The third electron miniband of an InGaAs-based superlattice with ten layers in 40.5 nm

At zero in-plane momentum, an electron's envelope u(z) has H = −(d/dz) p (d/dz) + V, with p = (38.1/m) meV nm² for a relative mass m. These model layers repeat without end:

layer | material | d (nm) | V (meV) | m
1 | In0.52Al0.48As | 2 | 520 | 0.075
2 | In0.53Ga0.47As | 6 | 0 | 0.043
3 | In0.52Al0.48As | 2.5 | 520 | 0.075
4 | In0.53Ga0.47As | 4 | 0 | 0.043
5 | In0.52Al0.48As | 1.5 | 520 | 0.075
6 | In0.53Ga0.47As | 6 | 0 | 0.043
7 | In0.52Al0.48As | 2.5 | 520 | 0.075
8 | In0.53Ga0.47As | 7 | 0 | 0.043
9 | In0.52Al0.48As | 3 | 520 | 0.075
10 | In0.53Ga0.47As | 6 | 0 | 0.043

Enclose miniband 3 for all Bloch vectors, in meV.

All bounds are rounded outwards (lower ones down, upper ones up). Widths, gaps and percentages come from the printed bounds.

A free (Neumann) cut lets u jump, so it can only lower the levels. A hard (Dirichlet) one forces u = 0, and can only raise them. Neither leaves any dependence on the Bloch vector. Cutting all ten interfaces leaves boxes with levels V + p(jπ/d)², from j = 0 if free and j = 1 if hard. Here p ≈ 508.0, 886.05, 508.0, 886.05, 508.0, 886.05, 508.0, 886.05, 508.0, 886.05 and pπ²/d² ≈ 1253, 242.9, 802.2, 546.6, 2228, 242.9, 802.2, 178.5, 557.1, 242.9. Rounded outwards, the free levels start 0, 0, 0, 0 and the hard ones 179, 243, 243, 243.

Cutting through the middles of layers 1, 3, 5, 7 and 9 leaves five wells.

between layers | lowest free levels ≥ | lowest hard levels ≤
1 and 3 | 84.39, 345.01 | 114.93, 476.08
3 and 5 | 123.58 | 208.52
5 and 7 | 79.31, 338.48 | 120.66
7 and 9 | 73.77, 294.27 | 87.88, 361.02
9 and 1 | 86.29 | 112.44, 464.94

Sorted, these put miniband 3 in [84.39, 114.93] and miniband 4 above 86.29, which doesn't separate them.

Each level is certified by a count. A layer's solution with end values u and w gives ⟨H − E⟩ = a(u² + w²) − 2buw, where q = √(|E − V|/p), a = pq cot qd and b = pq/sin qd (hyperbolic if E < V). Adding these forms gives an exact Schur complement, a cyclic matrix in which neighbouring interfaces couple by −b (the last by +b if u is antiperiodic). So the levels below E number Σ ⌊qd/π⌋, over layers with E > V, plus that matrix's negative pivots (Wittrick–Williams).

By Floquet theory the bottom of miniband 3 is the third periodic level. At E = 94.59, with p and q unrounded in the later columns:

layer | E − V | q | qd | a | b
1 | −425.41 | 0.9151 | 1.830 | 489.4204 | 153.0490
2 | 94.59 | 0.3267 | 1.960 | −118.8683 | 312.9550
3 | −425.41 | 0.9151 | 2.288 | 474.5513 | 95.3449
4 | 94.59 | 0.3267 | 1.307 | 78.2115 | 299.8803
5 | −425.41 | 0.9151 | 1.373 | 528.6887 | 251.8004
6 | 94.59 | 0.3267 | 1.960 | −118.8683 | 312.9550
7 | −425.41 | 0.9151 | 2.288 | 474.5513 | 95.3449
8 | 94.59 | 0.3267 | 2.287 | −252.0448 | 383.8459
9 | −425.41 | 0.9151 | 2.745 | 468.7258 | 59.9629
10 | 94.59 | 0.3267 | 1.960 | −118.8683 | 312.9550

From the interface before layer 1, the diagonal is 370.5521, 370.5521, 355.6830, 552.7628, 606.9002, 409.8204, 355.6830, 222.5065, 216.6810, 349.8575 and the corner entry −312.9550. These rounded entries have pivots 371, 307, 37.0, 307, 314, 208, −115, 301, −272, 1.1, of the same signs as the exact ones, so the count is 0 + 2 = 2 and the bottom is above 94.59.

The top of miniband 3 is the third antiperiodic level. At E = 95.53:

layer | E − V | q | qd | a | b
1 | −424.47 | 0.9141 | 1.828 | 488.9814 | 153.2058
2 | 95.53 | 0.3284 | 1.970 | −122.7744 | 315.7809
3 | −424.47 | 0.9141 | 2.285 | 474.0762 | 95.4857
4 | 95.53 | 0.3284 | 1.313 | 76.5805 | 300.8465
5 | −424.47 | 0.9141 | 1.371 | 528.3113 | 251.9566
6 | 95.53 | 0.3284 | 1.970 | −122.7744 | 315.7809
7 | −424.47 | 0.9141 | 2.285 | 474.0762 | 95.4857
8 | 95.53 | 0.3284 | 2.298 | −259.1501 | 389.6188
9 | −424.47 | 0.9141 | 2.742 | 468.2311 | 60.0802
10 | 95.53 | 0.3284 | 1.970 | −122.7744 | 315.7809

From the interface before layer 1, the diagonal is 366.2070, 366.2070, 351.3018, 550.6567, 604.8918, 405.5369, 351.3018, 214.9261, 209.0810, 345.4567 and the corner entry 315.7809. These rounded entries have pivots 366, 302, 21.2, 121, −141, 854, 235, 176, −653, −0.19, of the same signs as the exact ones, so the count is 0 + 3 = 3 and the top is below 95.53.

Bisecting on the same count gives the levels for each choice of cut:

cut at | bottom ≥ | top ≤ | excess over the last row's width | time
every interface | 0 | 243 | 2.6×10⁴% | –
every barrier | 84.39 | 114.93 | 3156% | 0.8 s
middle of layer 1 only | 90.0 | 107.3 | 1744% | 0.2 s on average
middle of layer 2 only | 93.27 | 98.91 | 501% | –
middle of layer 3 only | 94.19 | 95.60 | 50% | –
middle of layer 4 only | 91.24 | 99.64 | 796% | –
middle of layer 5 only | 89.7 | 107.8 | 1830% | –
middle of layer 6 only | 90.8 | 107.7 | 1702% | –
middle of layer 7 only | 90.18 | 98.37 | 773% | –
middle of layer 8 only | 89.8 | 107.6 | 1798% | –
middle of layer 9 only | 94.577 | 95.571 | 6.0% | –
middle of layer 10 only | 94.48 | 98.39 | 317% | –
no cut | 94.592 | 95.530 | – | 0.2 s

The free cut in layer 5 loses about 4.9 at the bottom. Adding γu² just after it and subtracting γu² just before it changes nothing in the uncut crystal, but makes the bound 91.527 at γ = 100, 94.592 at γ = 210 and 89.841 at γ = 420 meV nm. These γ are chosen from the uncut crystal's edge state, as about half, once and twice its p(du/dz)/u ≈ 210 there.

With no cut, the bottom is also at most 94.593 and the top at least 95.529, so the width lies in [0.936, 0.938]. Miniband 2 ends in [89.582, 89.583], so the gap below lies in [5.009, 5.011]. Miniband 4 starts in [107.752, 107.753], so the gap above lies in [12.222, 12.224].